Lehmann's bounds on three ¹A′ levels of He₂H³⁺ (triangle with sides R and 3R/2 at 60°, R = 1.25 bohr)

Two electrons move in the continuum around fixed nuclei: He(1) is a distance R from He(2) and H is 3R/2 from it, at an angle of 60°, where R = 1.25. In atomic units Ĥ = h₁ + h₂ + 1/r₁₂, with h = −∇²/2 − 2/r_He(1) − 2/r_He(2) − 1/r_H. Energies omit the nuclear repulsion, 4/1.25 + 2/1.654 + 2/1.875 ≈ 5.476. The point group is Cs, with He(1) at (0.65, 0, 0), He(2) at (−0.43, −0.63, 0) and H at (−0.43, 1.25, 0). In the sector ¹A′ (totally symmetric), the levels are E₀ ≤ E₁ ≤ …, with each multiplet counted once. Enclose the lowest few together.

Energy bounds are rounded outwards (lower ones and ρ down, upper ones up), and certified gaps are rounded up. Heights above E₀ and their percentages come from the printed bounds.

The states of h below −0.9 are counted by the eigenvalues above 1 of its Birman–Schwinger kernel. Expanding that in 1518 Sturmians, with a bound on the rest, shows that eigenvalue number 15 is at most 0.964, so there are only 14: 10×a′ + 4×a″. Gaussian orbitals |i⟩ approximate those, and 5×a′ + 3×a″ more allow for correlation. Bounds on their residuals prove h ≥ Σ eᵢ|i⟩⟨i| − 0.9(1 − P), where P projects on all 22. These are the main ones used below, with their radius about the centre of charge, their mean inverse distance from each kind of centre (which shows where they sit) and their e:

orbital | √⟨r²⟩ | ⟨1/r_He(1)⟩ | ⟨1/r_He(2)⟩ | ⟨1/r_H⟩ | e
1a′ | 0.910 | 1.55 | 1.46 | 0.62 | −4.575
2a′ | 1.14 | 1.42 | 1.53 | 0.56 | −3.323
3a′ | 1.51 | 0.75 | 0.66 | 1.21 | −2.540
4a′ | 2.2 | 0.66 | 0.61 | 0.46 | −1.796
5a′ | 2.2 | 0.54 | 0.64 | 0.61 | −1.505
6a′ | 2.3 | 0.60 | 0.57 | 0.56 | −1.481

Without repulsion a configuration has its bare energy, the sum of its e. A state with an electron outside P is only known to lie above −4.575 − 0.9 = −5.475, a ceiling on every bound from these orbitals. Bazley's projection restores part of the repulsion: by Cauchy–Schwarz, 1/r₁₂ is at least the operator that is (Q r₁₂ Q)⁻¹ on a set Q of configurations and 0 elsewhere, so that replacement lowers every level.

Alone in Q, a configuration is lifted by 1/⟨r₁₂⟩, which is less than its true ⟨1/r₁₂⟩, while the others stay at their bare energies. The lowest few are:

sector | configuration | bare | ⟨r₁₂⟩ | bare + 1/⟨r₁₂⟩ | ⟨1/r₁₂⟩
¹A′ | (1a′)² | −4.575 − 4.575 = −9.150 | 1.120 | −8.26 | 1.18
¹A′ | 1a′ 2a′ | −4.575 − 3.323 = −7.898 | 0.9977 | −6.90 | 1.36
¹A′ | 1a′ 3a′ | −4.575 − 2.540 = −7.115 | 1.644 | −6.51 | 0.782
¹A′ | (2a′)² | −3.323 − 3.323 = −6.646 | 1.399 | −5.93 | 1.03
¹A′ | 1a′ 4a′ | −4.575 − 1.796 = −6.371 | 2.091 | −5.89 | 0.658
¹A′ | 1a′ 5a′ | −4.575 − 1.505 = −6.080 | 2.215 | −5.63 | 0.591
¹A′ | 1a′ 6a′ | −4.575 − 1.481 = −6.056 | 2.300 | −5.62 | 0.571

That projection supplies a ρ ≤ Eₙ. Take the lowest n Ritz functions ψ of K correlated Gaussians, with upper bounds λ and residuals r = (Ĥ − λ)ψ. If their matrix of (Ĥ − x)(Ĥ − ρ) has k negative eigenvalues, then at least k levels lie between x and ρ, so Eₙ₋ₖ > x. That is Lehmann's bound. Even with half its kinetic energy, h is certified to stay above −6.7. So with T the electrons' kinetic energy and any s > 0, Ĥ + c ≥ (T + s)/2 for c = 13.4 + s/2. Dividing the product by Ĥ + c gives a weighted bound, in which (ρ + c)μ takes the place of ‖r‖² when x is near λ, for a certified μ ≥ 2⟨r|(T + s)⁻¹|r⟩. For comparison, "one by one" estimates the gap from applying that to single functions from the top down, each taking as its ρ the better of the result for the level above and Bazley's bound on it.

¹A′ has 15·16/2 (a′⊗a′) + 7·8/2 (a″⊗a″) = 148 configurations. With Q made from the lowest orbitals:

orbitals | size of Q | E₀ ≥ | E₁ ≥ | E₂ ≥ | E₃ ≥
1 | 1 | −8.258 | −7.898 | −7.115 | −6.646
2 | 3 | −8.225 | −7.115 | −6.896 | −6.371
3 | 6 | −8.217 | −6.893 | −6.493 | −6.371
4 | 7 | −8.213 | −6.893 | −6.493 | −6.371
6 | 16 | −8.193 | −6.883 | −6.487 | −6.056
9 | 31 | −8.190 | −6.859 | −6.482 | −5.870
14 | 65 | −8.181 | −6.853 | −6.464 | −5.853
18 | 106 | −8.168 | −6.812 | −6.449 | −5.841
22 | 148 | −8.131 | −6.767 | −6.444 | −5.812

Take n = 3, ρ = −5.812, s = 2 and c = 14.4. In brackets is each Ritz value's gap to its weighted lower bound, with both rounded outwards:

K | λ₀ | λ₁ | λ₂ | seconds
12 | −8.001 (1.139) | −6.601 (1.970) | −6.268 (1.650) | 0.7
24 | −8.058 (0.151) | −6.646 (0.818) | −6.355 (0.832) | 1.3
48 | −8.072 (0.038) | −6.671 (0.140) | −6.389 (0.316) | 3.0
96 | −8.0754 (0.0091) | −6.676 (0.031) | −6.398 (0.049) | 8.1
192 | −8.0762 (0.0013) | −6.6774 (0.0045) | −6.3999 (0.0090) | 27
384 | −8.07639 (0.00015) | −6.67762 (0.00062) | −6.4001 (0.0013) | 100

At K = 384, the certified gaps compare with the estimates from the matrix's diagonal alone:

level | ‖r‖²/(ρ − λ) | unweighted gap | μ(ρ + c)/(ρ − λ) | weighted gap | one by one
E₀ | 0.272/2.26439 ≈ 0.12 | 0.13 | 3.87×10⁻⁵·8.588/2.26439 ≈ 0.00015 | 0.00015 | 0.00021
E₁ | 0.239/0.86562 ≈ 0.28 | 0.28 | 6.06×10⁻⁵·8.588/0.86562 ≈ 0.00060 | 0.00062 | 0.0018
E₂ | 0.227/0.5881 ≈ 0.39 | 0.39 | 7.89×10⁻⁵·8.588/0.5881 ≈ 0.0012 | 0.0013 | 0.0012

level | leading configurations (uncertified) | best enclosure | height above E₀
E₀ | (1a′)² 97% | [−8.07654, −8.07639] | —
E₁ | 1a′ 2a′ 93% | [−6.67824, −6.67762] | [1.39815, 1.39892] (±0.028%)
E₂ | 1a′ 3a′ 93% | [−6.4014, −6.4001] | [1.67499, 1.67644] (±0.043%)